A two-dimensional donor in a disc with a magnetic field and a Neumann wall: local-energy bounds

In effective atomic units, H = ½(−i∇ + A)² − 1/r acts in the 2D continuum region r < 4, with ∂ψ/∂r = 0 at r = 4. The vector potential A_φ = 0.25r describes a uniform field B = 0.5. States go as e^(imφ). Bound E, the lowest level with m = −1, from both sides. Levels are counted within that sector.

Bounds are rounded outwards (lower ones down, upper ones up). Gaps come from the printed numbers.

Here ½(m/r + A_φ)² = 0.5/r² − 0.25 + 0.03125r².

Put r = 4x and write the radial function as r f(x). On 0 < x < 1,
  Hf = [−x f″ − 3f′ − (8 + 8x − 16x³)f]/(32x).
The boundary condition is f′(1) = −f(1). If f > 0 inside, E lies between the extremes of the local energy e = Hf/f (Barta). For e to stay finite, f needs f′(0) = −(8/3)f(0) (the cusp).

For f = a₀ + a₁x + a₂x² that means 8a₀ + 3a₁ = 0 and a₀ + 2a₁ + 3a₂ = 0, so f = 9 − 24x + 13x². It has a zero between 0 and 3/4, since f(3/4) = −27/16, and gives no bound.

Degree 4 allows:
  f = 36 − 96x + 103x² − 52x³ + 11x⁴,
  f′ = −96 + 206x − 156x² + 44x³,
  f″ = 206 − 312x + 132x²,
  32x·Hf = −344x + 724x² − 96x³ − 1208x⁴ + 1560x⁵ − 832x⁶ + 176x⁷,
  e = (−86 + 181x − 24x² − 302x³ + 390x⁴ − 208x⁵ + 44x⁶)/(288 − 768x + 824x² − 416x³ + 88x⁴).
Expand both polynomials in x^j(1 − x)^(6 − j):
j | numerator | denominator | ratio
0 | −86 | 288 | −0.2986
1 | −335 | 960 | −0.3490
2 | −409 | 1304 | −0.3137
3 | −308 | 960 | −0.3208
4 | −140 | 424 | −0.3302
5 | −41 | 112 | −0.3661
6 | −5 | 16 | −0.3125
The denominators are positive, so f has no other zero and e is a weighted mean of the ratios. Rows 5 and 0 prove −0.3661 ≤ E ≤ −0.2986. Subdivision sharpens that to −0.3367 ≤ E ≤ −0.2986, with e least near x = 0.84.

Degree 8 does better:
  f = 600 − 1600x + 1785x² − 1214x³ + 983x⁴ − 1021x⁵ + 749x⁶ − 301x⁷ + 53x⁸,
  f′ = −1600 + 3570x − 3642x² + 3932x³ − 5105x⁴ + 4494x⁵ − 2107x⁶ + 424x⁷,
  f″ = 3570 − 7284x + 11796x² − 20420x³ + 22470x⁴ − 12642x⁵ + 2968x⁶,
  32x·Hf = −6280x + 16730x² − 18560x³ + 11983x⁴ − 7088x⁵ + 1715x⁶ + 7904x⁷ − 14352x⁸ + 11560x⁹ − 4816x¹⁰ + 848x¹¹,
  e = (−6280 + 16730x − 18560x² + 11983x³ − 7088x⁴ + 1715x⁵ + 7904x⁶ − 14352x⁷ + 11560x⁸ − 4816x⁹ + 848x¹⁰)/(19200 − 51200x + 57120x² − 38848x³ + 31456x⁴ − 32672x⁵ + 23968x⁶ − 9632x⁷ + 1696x⁸).
Expand both polynomials in x^j(1 − x)^(10 − j):
j | numerator | denominator | ratio
0 | −6280 | 19200 | −0.327083
1 | −46070 | 140800 | −0.327202
2 | −150590 | 460320 | −0.327142
3 | −287817 | 878912 | −0.327470
4 | −356367 | 1090080 | −0.326918
5 | −303110 | 926176 | −0.327270
6 | −180456 | 551968 | −0.326932
7 | −75581 | 230880 | −0.327361
8 | −21599 | 66080 | −0.326861
9 | −3918 | 11968 | −0.327373
10 | −356 | 1088 | −0.327206
Rows 3 and 8 prove −0.327470 ≤ E ≤ −0.326861. Subdivision sharpens that to −0.327234 ≤ E ≤ −0.327083, with e least near x = 0.96.

The next level in the sector is Δ ≈ 0.563 higher. Polynomials fitted to flatten e about a numerical solution's energy, checked exactly, give:
degree | lower | upper | gap/Δ | seconds
4 | −0.335 | −0.310 | 0.044 | 0.007
6 | −0.3298 | −0.3245 | 0.0094 | 0.01
8 | −0.327177 | −0.327162 | 2.7e-5 | 0.01
10 | −0.3271707 | −0.3271689 | 3.2e-6 | 0.02
13 | −0.3271698155 | −0.3271698116 | 6.9e-9 | 0.02

At E ≈ −0.3272 the eigenfunction's series begins 1 − 2.67x + 2.98x² − 2.03x³ + 1.65x⁴ − 1.74x⁵, and f/600 begins 1 − 2.67x + 2.98x² − 2.02x³ + 1.64x⁴ − 1.70x⁵. The printed f of degree 8 has ⟨r⟩ ≈ 2.209, against 2.209 for the eigenfunction (both uncertified). Its bounds are 2.7e-4 Δ apart, while its mean energy agrees with E to 1e-8 Δ.

Local-energy bounds on the lowest level at five values of m:
m | lower | upper
1 | 0.17283 | 0.17284
0 | −1.98844 | −1.98843
−1 | −0.32717 | −0.32716
−2 | −0.23566 | −0.23565
−3 | −0.16958 | −0.16957
So E lies above the lowest level of m = 0, and below every level of m = 1, −2 and −3.